A ground-state mean from energy bounds: the transverse-field Ising model on a graph of five sites and five bonds

Each site has a spin ½ with Pauli matrices X, Y, Z, and a string is a product of these. Enclose ⟨O⟩ in any ground state, for
  (a) H = 3Z₁Z₂ + 3Z₁Z₃ + 3Z₂Z₄ + 3Z₃Z₄ + 3Z₄Z₅ − 3X₁ − X₂ − X₃ − 3X₄ − X₅
    O = X₁ + X₂ + X₃ + X₄ + X₅
  (b) H = −Z₁Z₂ − Z₁Z₃ − Z₂Z₄ − Z₃Z₄ − Z₄Z₅ − X₁ − 5X₂ − 5X₃ − X₄ − X₅
    O = Z₁Z₂ + Z₁Z₃ + Z₂Z₄ + Z₃Z₄ + Z₄Z₅
  (c) H = 3Z₁Z₂ + 3Z₁Z₃ + Z₂Z₄ + Z₃Z₄ − Z₄Z₅ − X₁ − X₂ − X₃ − 4X₄ − X₅
    O = −Z₁Z₂ − Z₁Z₃ − Z₂Z₄ − Z₃Z₄ + Z₄Z₅

Bounds are rounded outwards (lower ones down, upper ones up). Percentages come from the rounded numbers as printed.

(a) For an upper bound, take these blocks side by side (unnormalized, with Z = 1 on ↑):
  4|↑⟩ + |↓⟩ on site 1, with ⟨X₁⟩ = 8/17, ⟨Z₁⟩ = 15/17
  |↑⟩ + 7|↓⟩ on site 2, with ⟨X₂⟩ = 7/25, ⟨Z₂⟩ = −24/25
  |↑⟩ + 7|↓⟩ on site 3, with ⟨X₃⟩ = 7/25, ⟨Z₃⟩ = −24/25
  6|↑⟩ + |↓⟩ on site 4, with ⟨X₄⟩ = 12/37, ⟨Z₄⟩ = 35/37
  |↑⟩ + 5|↓⟩ on site 5, with ⟨X₅⟩ = 5/13, ⟨Z₅⟩ = −12/13
A term's mean is the product of its parts' means in the blocks. This gives ⟨H⟩ = 3·(15/17)·(−24/25) + 3·(15/17)·(−24/25) + 3·(−24/25)·(35/37) + 3·(−24/25)·(35/37) + 3·(35/37)·(−12/13) − 3·(8/17) − 7/25 − 7/25 − 3·(12/37) − 5/13 ≤ −16.4798.

If K = H + λO has ⟨K⟩ ≥ L in every state, then in a ground state λ⟨O⟩ is at least L minus the trial energy.

For λ = 1, K = 3Z₁Z₂ + 3Z₁Z₃ + 3Z₂Z₄ + 3Z₃Z₄ + 3Z₄Z₅ − 2X₁ − 2X₄. On any set of mutually anticommuting strings P, Σ⟨P⟩² ≤ 1, because the operator Σ⟨P⟩P has the mean Σ⟨P⟩² and squares to that same number. These inequalities can be added with weights. The weighted sets
  1 × {Z₁Z₂, X₁}
  1 × {Z₁Z₃, X₁}
  1 × {Z₂Z₄, X₄}
  1 × {Z₃Z₄, X₄}
  1 × {Z₄Z₅, X₄}
add up to ⟨Z₁Z₂⟩² + ⟨Z₁Z₃⟩² + ⟨Z₂Z₄⟩² + ⟨Z₃Z₄⟩² + ⟨Z₄Z₅⟩² + 2⟨X₁⟩² + 3⟨X₄⟩² ≤ 5. By Cauchy–Schwarz, with each squared coupling divided by its coefficient in that sum,
  ⟨K⟩² ≤ 5·(9 + 9 + 9 + 9 + 9 + 4/2 + 4/3) = 725/3,
so ⟨O⟩ ≥ (−√(725/3) + 16.4798) ≥ 0.934.

For λ = −2, K = 3Z₁Z₂ + 3Z₁Z₃ + 3Z₂Z₄ + 3Z₃Z₄ + 3Z₄Z₅ − 5X₁ − 3X₂ − 3X₃ − 5X₄ − 3X₅. The weighted sets
  2 × {Z₁Z₂, X₁}
  3 × {Z₁Z₂, X₂}
  5 × {Z₁Z₃, X₁}
  1 × {Z₂Z₄, X₂}
  4 × {Z₂Z₄, X₄}
  4 × {Z₃Z₄, X₃}
  1 × {Z₃Z₄, X₄}
  1 × {Z₄Z₅, X₄}
  4 × {Z₄Z₅, X₅}
add up to 5⟨Z₁Z₂⟩² + 5⟨Z₁Z₃⟩² + 5⟨Z₂Z₄⟩² + 5⟨Z₃Z₄⟩² + 5⟨Z₄Z₅⟩² + 7⟨X₁⟩² + 4⟨X₂⟩² + 4⟨X₃⟩² + 6⟨X₄⟩² + 4⟨X₅⟩² ≤ 25. By Cauchy–Schwarz,
  ⟨K⟩² ≤ 25·(9/5 + 9/5 + 9/5 + 9/5 + 9/5 + 25/7 + 9/4 + 9/4 + 25/6 + 9/4) = 49325/84,
so ⟨O⟩ ≤ (√(49325/84) − 16.4798)/2 ≤ 3.877.

Hence 0.934 ≤ ⟨O⟩ ≤ 3.877, which is 29% of [−5, 5]. Numerically (uncertified) ⟨O⟩ ≈ 1.628.

(b) For an upper bound, take these blocks side by side:
  6|↑↑⟩ + 5|↑↓⟩ + 5|↓↑⟩ + 6|↓↓⟩ on sites 1 and 3, with ⟨X₁⟩ = ⟨X₃⟩ = 60/61, ⟨Z₁⟩ = ⟨Z₃⟩ = 0, ⟨Z₁Z₃⟩ = 11/61
  6|↑↑↑⟩ + 4|↑↑↓⟩ + 3|↑↓↑⟩ + 5|↑↓↓⟩ + 5|↓↑↑⟩ + 3|↓↑↓⟩ + 4|↓↓↑⟩ + 6|↓↓↓⟩ on sites 2, 4 and 5, with ⟨X₂⟩ = 42/43, ⟨Z₂⟩ = ⟨Z₄⟩ = 0, ⟨X₄⟩ = 38/43, ⟨X₅⟩ = 39/43, ⟨Z₂Z₄⟩ = 9/43, ⟨Z₄Z₅⟩ = 18/43
This gives ⟨H⟩ = −11/61 − 9/43 − 18/43 − 60/61 − 5·(42/43) − 5·(60/61) − 38/43 − 39/43 ≤ −13.3842.

For λ = 1, K = −X₁ − 5X₂ − 5X₃ − X₄ − X₅. The weighted sets
  1 × {X₁}
  5 × {X₂}
  5 × {X₃}
  1 × {X₄}
  1 × {X₅}
add up to ⟨X₁⟩² + 5⟨X₂⟩² + 5⟨X₃⟩² + ⟨X₄⟩² + ⟨X₅⟩² ≤ 13. By Cauchy–Schwarz,
  ⟨K⟩² ≤ 13·(1 + 25/5 + 25/5 + 1 + 1) = 169,
so ⟨O⟩ ≥ (−√169 + 13.3842) ≥ 0.384.

For λ = −1, K = −2Z₁Z₂ − 2Z₁Z₃ − 2Z₂Z₄ − 2Z₃Z₄ − 2Z₄Z₅ − X₁ − 5X₂ − 5X₃ − X₄ − X₅. The weighted sets
  1 × {Z₁Z₂, X₁}
  4 × {Z₁Z₂, X₂}
  1 × {Z₁Z₃, X₁}
  4 × {Z₁Z₃, X₃}
  5 × {Z₂Z₄, X₂}
  5 × {Z₃Z₄, X₃}
  2 × {Z₄Z₅, X₄}
  2 × {Z₄Z₅, X₅}
add up to 5⟨Z₁Z₂⟩² + 5⟨Z₁Z₃⟩² + 5⟨Z₂Z₄⟩² + 5⟨Z₃Z₄⟩² + 4⟨Z₄Z₅⟩² + 2⟨X₁⟩² + 9⟨X₂⟩² + 9⟨X₃⟩² + 2⟨X₄⟩² + 2⟨X₅⟩² ≤ 24. By Cauchy–Schwarz,
  ⟨K⟩² ≤ 24·(4/5 + 4/5 + 4/5 + 4/5 + 4/4 + 1/2 + 25/9 + 25/9 + 1/2 + 1/2) = 4052/15,
so ⟨O⟩ ≤ (√(4052/15) − 13.3842) ≤ 3.052.

Hence 0.384 ≤ ⟨O⟩ ≤ 3.052, which is 27% of [−5, 5]. Numerically ⟨O⟩ ≈ 1.257.

(c) For an upper bound, take these blocks side by side:
  |↑↑↓⟩ + |↑↓↑⟩ + 7|↑↓↓⟩ + |↓↓↓⟩ on sites 1, 2 and 3, with ⟨X₁⟩ = ⟨X₂⟩ = ⟨X₃⟩ = 7/26, ⟨Z₂⟩ = ⟨Z₃⟩ = −25/26, ⟨Z₁Z₂⟩ = ⟨Z₁Z₃⟩ = −12/13
  6|↑↑⟩ + 4|↑↓⟩ + 3|↓↑⟩ + 3|↓↓⟩ on sites 4 and 5, with ⟨X₄⟩ = 6/7, ⟨Z₄⟩ = 17/35, ⟨X₅⟩ = 33/35, ⟨Z₄Z₅⟩ = 2/7
This gives ⟨H⟩ = 3·(−12/13) + 3·(−12/13) + (−25/26)·(17/35) + (−25/26)·(17/35) − 2/7 − 7/26 − 7/26 − 7/26 − 4·(6/7) − 33/35 ≤ −11.9373.

For λ = 1, K = 2Z₁Z₂ + 2Z₁Z₃ − X₁ − X₂ − X₃ − 4X₄ − X₅. The weighted sets
  1 × {Z₁Z₂, X₁}
  2 × {Z₁Z₂, X₂}
  1 × {Z₁Z₃, X₁}
  2 × {Z₁Z₃, X₃}
  5 × {X₄}
  1 × {X₅}
add up to 3⟨Z₁Z₂⟩² + 3⟨Z₁Z₃⟩² + 2⟨X₁⟩² + 2⟨X₂⟩² + 2⟨X₃⟩² + 5⟨X₄⟩² + ⟨X₅⟩² ≤ 12. By Cauchy–Schwarz,
  ⟨K⟩² ≤ 12·(4/3 + 4/3 + 1/2 + 1/2 + 1/2 + 16/5 + 1) = 502/5,
so ⟨O⟩ ≥ (−√(502/5) + 11.9373) ≥ 1.917.

For λ = −3/2, K = (9/2)Z₁Z₂ + (9/2)Z₁Z₃ + (5/2)Z₂Z₄ + (5/2)Z₃Z₄ − (5/2)Z₄Z₅ − X₁ − X₂ − X₃ − 4X₄ − X₅. The weighted sets
  1 × {Z₁Z₂, X₁}
  2 × {Z₁Z₂, X₂}
  1 × {Z₁Z₃, X₁}
  2 × {Z₁Z₃, X₃}
  2 × {Z₂Z₄, X₄}
  2 × {Z₃Z₄, X₄}
  1 × {Z₄Z₅, X₄}
  1 × {Z₄Z₅, X₅}
add up to 3⟨Z₁Z₂⟩² + 3⟨Z₁Z₃⟩² + 2⟨Z₂Z₄⟩² + 2⟨Z₃Z₄⟩² + 2⟨Z₄Z₅⟩² + 2⟨X₁⟩² + 2⟨X₂⟩² + 2⟨X₃⟩² + 5⟨X₄⟩² + ⟨X₅⟩² ≤ 12. By Cauchy–Schwarz,
  ⟨K⟩² ≤ 12·((81/4)/3 + (81/4)/3 + (25/4)/2 + (25/4)/2 + (25/4)/2 + 1/2 + 1/2 + 1/2 + 16/5 + 1) = 3429/10,
so ⟨O⟩ ≤ (√(3429/10) − 11.9373)/(3/2) ≤ 4.387.

Hence 1.917 ≤ ⟨O⟩ ≤ 4.387, which is 25% of [−5, 5]. Numerically ⟨O⟩ ≈ 3.047.